Weighted clusters for the spin-1 bilinear-biquadratic model on a partly triangle-decorated ruby lattice, J = (−1, −0.5, −0.5), b = 1.5

Spins 1 sit on the infinite ruby lattice with an extra site joined to both ends of each bond of one kind. Its 2D cell has twelve sites (A1 to A6, B1 to B6), and A6(0,1) is A6 shifted by (0,1) cells. Each cell's 24 bonds form three symmetry classes:
class 1, J₁ = −1: A1–A2, A1–A3, A2–A3, A4–A5, A4–A6, A5–A6 (original bonds, making triangles)
class 2, J₂ = −0.5: A1–A5, A1–A6(0,1), A2–A4, A2–A6(1,0), A3–A4(0,1), A3–A5(1,0) (original bonds, making hexagons)
class 3, J₃ = −0.5: A1–B1, A1–B4(0,1), A2–B3, A2–B5(1,0), A3–B2, A3–B6, A4–B3, A4–B6(0,−1), A5–B1, A5–B2(−1,0), A6–B4, A6–B5 (making dodecagons)
H = Σ J [Sᵢ·Sⱼ + b (Sᵢ·Sⱼ)²] counts each bond once, with b = 1.5 and ħ = 1. Bound the ground-state energy per site, e.

Bounds are rounded outwards (lower ones down, upper ones up), and a tiny safety margin can shift even round values. Unless stated otherwise, gaps and percentages come from the printed numbers.

Let c₁, c₂, c₃ be the means of ⟨S·S⟩ over each class and q₁, q₂, q₃ those of ⟨(S·S)²⟩ over each class. Then e = −0.5 c₁ − 0.25 c₂ − 0.5 c₃ − 0.75 q₁ − 0.375 q₂ − 0.75 q₃. One bond has S·S = −2, −1, 1 at total spin 0, 1, 2, with levels −4, −0.5, −2.5 in class 1; −2, −0.25, −1.25 in classes 2 and 3. Term by term, e ≥ −(1/2) × 4 − (3/2) × 2 = −5.0000.

Any state bounds e from above. These repeat a unit along the given cell vectors, perhaps with commuting or disjoint gates on top, so that interval arithmetic can evaluate them on the infinite lattice.
optimized unit | repeated by | e ≤
twelve unentangled spins | (1,0) (0,1) | −3.75 + 10⁻⁶
one 10-site and two 1-site clusters | (1,0) (0,1) | −3.8058
two 10-site and four 1-site clusters joined by six 3-site gates | (1,0) (1,−2) | −3.8208

For Anderson's cluster bound, spread one cell's total couplings, −6 for c₁, −3 for c₂, −6 for c₃, −9 for q₁, −4.5 for q₂ and −9 for q₃, over the matching terms in a cluster, to make an operator W. Averaged over its symmetry copies, ⟨W⟩ = 12e in the ground state, so e ≥ λ/12 for its lowest eigenvalue λ. The weights can be tuned, and other terms added with weights that cancel over equivalent places, since neither changes that average. These are five of 38 clusters tried with tuned weights, each the best trade-off of bound and simplicity in its size range, except IV, picked as a weaker contrast:
I, a class-3 bond with three of its five neighbours: A1, B1, A5, A2, A3
II, a class-3 bond with four of its five neighbours: A1, B1, A5, A2, A3, B4(0,1)
III, a class-3 bond with its five neighbours and one further site: A1, B1, A5, A2, A3, B4(0,1), A6(0,1), B3
IV, a square with four of its twelve neighbours: A1, A2, A4, A5, B1, B3, A3, A6
V, a class-1 triangle with six of its twelve neighbours and one further site: A1, A2, A3, A4(0,1), A6(0,1), A5(0,1), B6, B4(0,1), B1, B2

The table has certified lower bounds on e, with the number of free weights in brackets. The gap is from a row's best bound to the best trial state's energy, relative to 1.3208, that state's depth below the infinite-temperature energy −2.5.
cluster | sites | bonds by class | equal weights | tuned weights | added pair terms | added four-site terms | gap | seconds
I | 5 | 3+1+2 | −4.0696 | −4.0260 (6) | none free | none free | 16% | 0.1
II | 6 | 3+1+3 | −4.0580 | −4.0001 (8) | −4.0001 (12) | −4.0001 (18) | 14% | 0.3
III | 8 | 3+2+5 | −4.0025 | −3.9421 (14) | −3.9366 (30) | −3.9362 (85) | 8.7% | 45
IV | 8 | 6+2+4 | −3.9929 | −3.9760 (2) | none free | none free | 12% | 0.7
V | 10 | 6+2+6 | −3.9390 | −3.9181 (10) | −3.9129 (20) | not run | 7.0% | 33
On V, tuned weights close 18% of the gap from −3.9390 and added pair terms 4.4%.

Number the sites of V from 1 to 10. Each row's terms share its weight evenly.
for | terms | equal weight | mean in a ground state of that W | tuned weight
c₁ | 1–2, 2–3 | −2 | −0.345 | 0.7
c₁ | 1–3 | −1 | −0.172 | −6.7
c₁ | 4–5 | −1 | −0.232 | 0
c₁ | 4–6, 5–6 | −2 | −0.443 | 0
c₂ | 1–5, 3–4 | −3 | −0.328 | −3
c₃ | 1–8, 3–7 | −2 | −0.368 | −3.5
c₃ | 1–9, 3–10 | −2 | −0.433 | −4.4
c₃ | 4–7, 5–8 | −2 | −0.472 | 1.9
q₁ | 1–2, 2–3 | −3 | 2.325 | −0.8
q₁ | 1–3 | −1.5 | 2.114 | −8.1
q₁ | 4–5 | −1.5 | 2.186 | −0.1
q₁ | 4–6, 5–6 | −3 | 2.424 | 0
q₂ | 1–5, 3–4 | −4.5 | 2.299 | −4.5
q₃ | 1–8, 3–7 | −3 | 2.360 | −5
q₃ | 1–9, 3–10 | −3 | 2.424 | −5.9
q₃ | 4–7, 5–8 | −3 | 2.461 | 1.9
Equal weights let q₁ be 2.114 on 1–3 but 2.424 on the equivalent 4–6. Tuning gives these two terms the weights −8.1 and 0, and both means become 2.295 in a mixture of the tuned W's lowest states. For total Sᶻ = 0, 1, 2, 3, 4, W's lowest levels are −47.0220, −47.0220, −47.0220, −46.3470, −46.3470, and no other sector goes below the least of them. With these rounded weights, interval Cholesky factorization proves W ≥ −47.0220, so e ≥ −3.9185. The table's −3.9181 comes from a separate certificate, with the weights tuned to seven decimals.

That optimum still tells apart operators that the lattice makes equivalent. Added terms equalize the sets (a), (b) and (c) in turn, each the best of up to four tried, using five of the ten further free weights.
set | added terms | mean just before its turn | weight
(a) | (S·S)² on 1–7, 3–8 | 2.116 | −0.7
(a) | (S·S)² on 2–9, 2–10 | 2.179 | 0.6
(a) | (S·S)² on 4–8, 5–7 | 2.076 | 0.1
(b) | S·S on 1–6, 3–6 | −0.055 | 0.6
(b) | S·S on 2–4, 2–5 | −0.157 | −0.6
(c) | S·S on 1–10, 3–9 | −0.142 | 0.8
(c) | S·S on 2–7, 2–8 | −0.246 | −0.7
(c) | S·S on 6–7, 6–8 | −0.237 | −0.1
The 16 earlier weights are now −3.5, −3, 0.3, 0.2, −3, −2.9, −1.7, −1.4, −4.6, −4.5, 0.1, 0, −4.5, −4.4, −3.1, −1.5. With this rounding, W ≥ −46.9614, so e ≥ −3.9135, a gain of 0.005. With unrounded weights, the three steps bring 29%, 27% and 44% of the gain. The table's −3.9129 comes from a separate certificate, with all 20 free weights tuned to seven decimals.

The best lower bound is the table's entry for V with added pair terms, whose certificate isn't printed. So −3.9129 ≤ e ≤ −3.8208, which is 0.0708 to 0.1629 below the unentangled state's −3.75. Diagonalizing 12 sites with periods (1,0) (0,1) gives an uncertified −3.8902.
uncertified mean | optimum of cluster V | best trial state | difference × coefficient in e
c₁ | −0.3051 | −0.2773 | −0.0139
c₂ | −0.2643 | −0.0855 | −0.0447
c₃ | −0.3044 | −0.1800 | −0.0622
q₁ | 2.2895 | 2.2612 | 0.0212
q₂ | 2.2459 | 2.0241 | 0.0832
q₃ | 2.2990 | 2.1546 | 0.1083
The last column adds up to 0.0919, which differs from cluster V's gap of 0.0921 owing to rounding.

Retuning cluster III, without added terms, at other values of b gives these bounds, beside some of its uncertified means:
b | e ≥ | q₁ | q₂ | q₃
0 | −1.2501 | 1.00 | 1.00 | 1.00
0.5 | −1.8751 | 1.00 | 1.00 | 1.00
1 | −2.5001 | 1.78 | 1.78 | 1.78
2 | −5.3971 | 2.36 | 2.16 | 2.39
2.5 | −6.8570 | 2.37 | 2.14 | 2.41
3.5 | −9.7828 | 2.38 | 2.11 | 2.42
Used as a trial state at another b, the original ground state has energy e + (−0.5 q₁ − 0.25 q₂ − 0.5 q₃)(b − 1.5), which can't be below that row's bound. Since e ≤ −3.8208, b = 3.5 gives 0.5 q₁ + 0.25 q₂ + 0.5 q₃ ≤ (−9.7828 + 3.8208)/(−2) ≤ 2.981 and b = 1 gives 0.5 q₁ + 0.25 q₂ + 0.5 q₃ ≥ (−2.5001 + 3.8208)/0.5 ≥ 2.641.